Bazley's bounds for two particles on a 3-sphere, with softened dipolar repulsion

Two spin-½ fermions on the surface of a 3-sphere in ℝ⁴ have H = −½(∇₁² + ∇₂²) + V, with V = 3/(1 + r³) along the chord r, for unit radius. E is the lowest level of symmetry ¹D°, whose states are functions of r times (x₁y₂ − x₂y₁)(z₁ − z₂) + (x₁z₂ − x₂z₁)(y₁ − y₂).

Bounds are rounded outwards (lower ones down, upper ones up). Gaps come from the printed numbers.

Write the state as f(r) times the free state with orbital momenta 1 and 2. On f, H = 11/2 + K + V, and means ⟨…⟩ have the weight r⁶(4 − r²)^(3/2) on [0, 2]. Here Krᵏ = ¼k(k + 10) rᵏ − k(k + 5) rᵏ⁻², so Kr² = −14 + 6r² and Kr⁴ = −36r² + 14r⁴. ⟨Krᵏ⟩ = 0 and ⟨r⟩ = μ = (16384/3465)/π ≈ 1.505105 give ⟨r²⟩ = 7/3, ⟨r³⟩ = (32/13)μ, ⟨r⁴⟩ = 6, ⟨r⁵⟩ = (256/39)μ, ⟨r⁶⟩ = 33/2, ⟨r⁷⟩ = (4096/221)μ, ⟨r⁸⟩ = 143/3, ⟨r⁹⟩ = (229376/4199)μ and ⟨r¹¹⟩ = (2097152/12597)μ.

K has eigenfunctions f₀ = 1, f₁ = 1 − (3/7)r² and f₂ = 1 − r² + (2/9)r⁴, at 0, 6 and 14, and ⟨f₁²⟩ = ⟨1 − (6/7)r² + (9/49)r⁴⟩ = 1 − 2 + 54/49 = 5/49 and ⟨f₂²⟩ = ⟨1 − 2r² + (13/9)r⁴ − (4/9)r⁶ + (4/81)r⁸⟩ = 1 − 14/3 + 26/3 − 22/3 + 572/243 = 5/243. If P projects on the first n, Schwarz's inequality gives Bazley's V ≥ P(PV⁻¹P)⁻¹P. K plus this smaller operator is an n × n matrix with all other levels untouched, so its levels are lower bounds. V⁻¹ = (1 + r³)/3 needs
⟨f₀|1 + r³|f₀⟩ = ⟨1 + r³⟩ = 1 + (32/13)μ
⟨f₀|1 + r³|f₁⟩ = ⟨1 − (3/7)r² + r³ − (3/7)r⁵⟩ = 1 − 1 + (32/13)μ − (256/91)μ = −(32/91)μ
⟨f₁|1 + r³|f₁⟩ = ⟨1 − (6/7)r² + r³ + (9/49)r⁴ − (6/7)r⁵ + (9/49)r⁷⟩ = 5/49 + (2592/10829)μ
⟨f₀|1 + r³|f₂⟩ = ⟨1 − r² + r³ + (2/9)r⁴ − r⁵ + (2/9)r⁷⟩ = (32/1989)μ
⟨f₁|1 + r³|f₂⟩ = ⟨1 − (10/7)r² + r³ + (41/63)r⁴ − (10/7)r⁵ − (2/21)r⁶ + (41/63)r⁷ − (2/21)r⁹⟩ = −(14944/264537)μ
⟨f₂|1 + r³|f₂⟩ = ⟨1 − 2r² + r³ + (13/9)r⁴ − 2r⁵ − (4/9)r⁶ + (13/9)r⁷ + (4/81)r⁸ − (4/9)r⁹ + (4/81)r¹¹⟩ = 5/243 + (2848/60021)μ.
Normalized, V⁻¹ ≈ [[1.568, −0.5523, 0.05627], [−0.5523, 1.510, −0.6185], [0.05627, −0.6185, 1.490]], which is inverted before rounding.
n = 1 gives the level 3/(1 + (32/13)μ) ≈ 0.638 < 6, so E − 11/2 ≥ 0.637.
For n = 2, inverting and adding K gives [[0.732, 0.268], [0.268, 6.760]], with lowest eigenvalue 3.746 − √(3.014² + 0.268²) ≈ 0.720 < 14, so E − 11/2 ≥ 0.720.
For n = 3, inverting and adding K gives [[0.7446, 0.3142, 0.1023], [0.3142, 6.9304, 0.3743], [0.1023, 0.3743, 14.8225]], with lowest eigenvalue 0.728 < 24, so E − 11/2 ≥ 0.728.

Rayleigh–Ritz in the same functions gives upper bounds. Here are the bounds on E − 11/2, with gaps relative to V's shift of this level, about 0.729.
n | lower | upper | gap
1 | 0.637 | 0.747 | 15%
2 | 0.7200 | 0.7296 | 1.3%
4 | 0.728848 | 0.728876 | 0.0038%
8 | 0.72887450 | 0.72887470 | 2.7×10⁻⁵%
16 | 0.72887469699 | 0.72887469701 | 2.7×10⁻⁹%
Altogether 6.22887469699 ≤ E ≤ 6.22887469701.